Free energy of the Ising antiferromagnet on the triakis triangular lattice with two types of bond

The infinite triakis triangular lattice has sites A, B and C in each cell (x,y). With a bare letter meaning cell 0, the bonds of type 1 are the translates of A–B, A–B(−1,0), A–B(0,−1), B–B(1,0), B–B(0,1), B–C, B–C(−1,0) and B–C(0,−1); those of type 2 are the translates of B–B(1,−1). Each site has a spin + or −, and δᵢⱼ is 1 for equal spins and 0 otherwise. The Boltzmann weight has a factor (10/11)^δᵢⱼ for each bond of type 1 and (1/3)^δᵢⱼ for each bond of type 2. Up to a shift of the energy's zero, that is H = −ΣJσᵢσⱼ with βJ₁ = −0.048 and βJ₂ = −0.549. Z sums these weights on a box of N sites with free boundaries. Bound p = lim (ln Z)/N, which is −βf per site.

Bounds are rounded outwards (lower ones down, upper ones up). Gaps and percentages come from the printed numbers.

Label sublattices by y mod 2, and give the states +, − independent probabilities (1/2, 1/2) on A and C; (3/4, 1/4) on B₀; (1/4, 3/4) on B₁. By Gibbs–Bogoliubov, p is at least any state's entropy plus its mean log weight, here 0.64954 + (4/3) ln(10/11) + (1/8) ln(1/3), so p ≥ 0.3851.

Order the sites by y, then x, then letter, and write the weight as a product of one factor W per site, which depends on that site and on a few earlier ones, its shield. Summing over the last site turns its W into a number R(shield), and so on backwards, so each site multiplies Z by between min R and max R. Moving a positive factor from some sites in one W to their translates in another leaves p unchanged, and can make R more even. Each site is numbered 0, and its shield 1, 2, … is the first k of its list, but always includes those before the semicolon, with which it interacts.
A: B(−1,0), B(0,−1); B(1,−1), B(2,−1), B(3,−1), B(−2,0), C(−1,0), B(4,−1), C(0,−1), B(−3,0), C(1,−1)
B: A, C(−1,0), B(−1,0), B(1,−1), C(0,−1), B(0,−1); B(2,−1), B(3,−1), B(−2,0), B(4,−1), B(−3,0)
C: B; B(2,−1), B(3,−1), B(4,−1), B(−1,0), B(5,−1), B(−2,0), B(1,−1), C(1,−1), C(2,−1), C(−1,0)
Shield states are listed up to reversing all spins.

With nothing moved, only the sites that interact with site 0 matter.
A: W = (10/11)^(δ₀₁ + δ₀₂), so R(++) = 100/121 + 1 = 221/121, R(+−) = 2×10/11 = 20/11.
B: W = (10/11)^(δ₀₁ + δ₀₂ + δ₀₃ + δ₀₅ + δ₀₆) · (1/3)^δ₀₄. The 32 sums run from R(+++−++) = 0.62092 + 0.33333 ≈ 0.9543 to R(++++++) = 0.207 + 1 = 1.207.
C: W = (10/11)^δ₀₁, and R = 10/11 + 1 = 21/11 always.
Hence, rounding outwards, 20/11 × 0.9542 × 21/11 ≤ e^(3p) ≤ 221/121 × 1.207 × 21/11, and 0.399 ≤ p ≤ 0.480.

At k = 1, move factors from 4,5 of B to 0,2 of B and 4,6 of B to 0,3 of B.
A: W = (10/11)^(δ₀₁ + δ₀₂), so R(++) = 100/121 + 1 = 221/121, R(+−) = 2×10/11 = 20/11.
B: W = (10/11)^(δ₀₁ + δ₀₂ + δ₀₃ + δ₀₅ + δ₀₆) · (1/3)^δ₀₄ · (17/16)^(δ₀₂ + δ₀₃ − δ₄₅ − δ₄₆). The 32 sums run from R(+++−−−) = 0.7513 + 0.2440 = 0.9953 to R(++++−−) = 0.283 + 0.826 = 1.109.
C: W = (10/11)^δ₀₁, and R = 10/11 + 1 = 21/11 always.
Hence, rounding outwards, 20/11 × 0.9953 × 21/11 ≤ e^(3p) ≤ 221/121 × 1.110 × 21/11, and 0.413 ≤ p ≤ 0.452.

At k = 2, move factors from 4,5 of B to 0,2 of B; 4,6 of B to 0,3 of B and 2,4 of B to 0,2 of C.
A: W = (10/11)^(δ₀₁ + δ₀₂), so R(++) = 100/121 + 1 = 221/121, R(+−) = 2×10/11 = 20/11.
B: W = (10/11)^(δ₀₁ + δ₀₂ + δ₀₃ + δ₀₅ + δ₀₆) · (1/3)^δ₀₄ · (21/20)^(δ₀₂ − δ₄₅) · (18/17)^(δ₀₃ − δ₄₆) · (38/39)^δ₂₄. The 32 sums run from R(+−+−−−) = 0.7669 + 0.2305 = 0.9974 to R(+−++−−) = 0.292 + 0.789 = 1.081.
C: W = (10/11)^δ₀₁ · (39/38)^δ₀₂, so R(++) = 195/209 + 1 = 404/209, R(+−) = 10/11 + 39/38 = 809/418.
Hence, rounding outwards, 20/11 × 0.9973 × 404/209 ≤ e^(3p) ≤ 221/121 × 1.081 × 809/418, and 0.418 ≤ p ≤ 0.447.

At k = 3, move factors from 1,4 of B to 0,3 of A; 4,5 of B to 0,2 of B; 4,6 of B to 0,3 of B and 2,4 of B to 0,2 of C.
A: W = (10/11)^(δ₀₁ + δ₀₂) · (21/20)^δ₀₃, so R(+++) = 0.868 + 1 = 1.868, R(++−) = 0.826 + 1.050 = 1.876, R(+−+) = R(+−−) = 0.955 + 0.909 = 1.864.
B: W = (10/11)^(δ₀₁ + δ₀₂ + δ₀₃ + δ₀₅ + δ₀₆) · (1/3)^δ₀₄ · (20/21)^(−δ₀₂ − δ₀₃ + δ₁₄ + δ₄₅ + δ₄₆) · (40/41)^δ₂₄. The 32 sums run from R(++−++−) = 0.233 + 0.768 = 1.001 to R(++−−++) = 0.717 + 0.318 = 1.035.
C: W = (10/11)^δ₀₁ · (41/40)^δ₀₂, so R(+++) = R(++−) = 41/44 + 1 = 85/44, R(+−+) = R(+−−) = 10/11 + 41/40 = 851/440.
Hence, rounding outwards, 1.863 × 1.000 × 85/44 ≤ e^(3p) ≤ 1.877 × 1.036 × 851/440, and 0.426 ≤ p ≤ 0.442.

Next, arbitrary moved factors are optimized for each side separately, the lower one by a local search. The upper bound is then the Markov entropy decomposition, which replaces the entropy per site by that of a site given its shield. Gaps are relative to Δ = p − 0.3830, the gain over uniformly random states, which is 0.0496 at the midpoint of the best bounds.
k | shield states | p ≥ | p ≤ | gap/Δ | time
1 | 35 | 0.420 | 0.445 | 50% | 0.08 s
2 | 36 | 0.424 | 0.441 | 34% | 0.1 s
3 | 40 | 0.4283 | 0.4373 | 18% | 0.1 s
4 | 48 | 0.4283 | 0.4373 | 18% | 0.1 s
5 | 64 | 0.4283 | 0.4373 | 18% | 0.1 s
7 | 192 | 0.4318 | 0.4335 | 3.4% | 0.2 s
9 | 768 | 0.43236 | 0.43291 | 1.1% | 0.6 s
11 | 3,072 | 0.43237 | 0.43290 | 1.1% | 16 s

Adding B(1,−1) for A and B(3,−1) for C at k = 3 divides the gap by 1.9, while adding B(3,−1) for A and B(−1,0) for C at k = 5 doesn't change it to the digits shown. The Bethe approximation, 0.4339, lies 2.0% of Δ above the best upper bound. At k = 7, the upper bound is 0.480 with nothing moved, no better with one-site factors, 0.4336 with pairs, no better with triples and 0.4335 with four-site factors, as with all factors.

The local distribution that attains the k = 11 upper bound has, uncertified, ⟨δᵢⱼ⟩ = 0.485 on type 1 and ⟨δᵢⱼ⟩ = 0.253 on type 2, against 0.500 and 0.375 in the product state. With the weight (1/3)^(δᵢⱼ) changed to w^(δᵢⱼ), w = 10/33 gives p ≤ 0.42515 and w = 11/30 gives p ≤ 0.44123. As p is convex in ln w, with slope (1/3)⟨δᵢⱼ⟩ on type 2, chords to p ≥ 0.43237 prove 0.227 ≤ ⟨δᵢⱼ⟩ ≤ 0.279, averaged over bonds of type 2.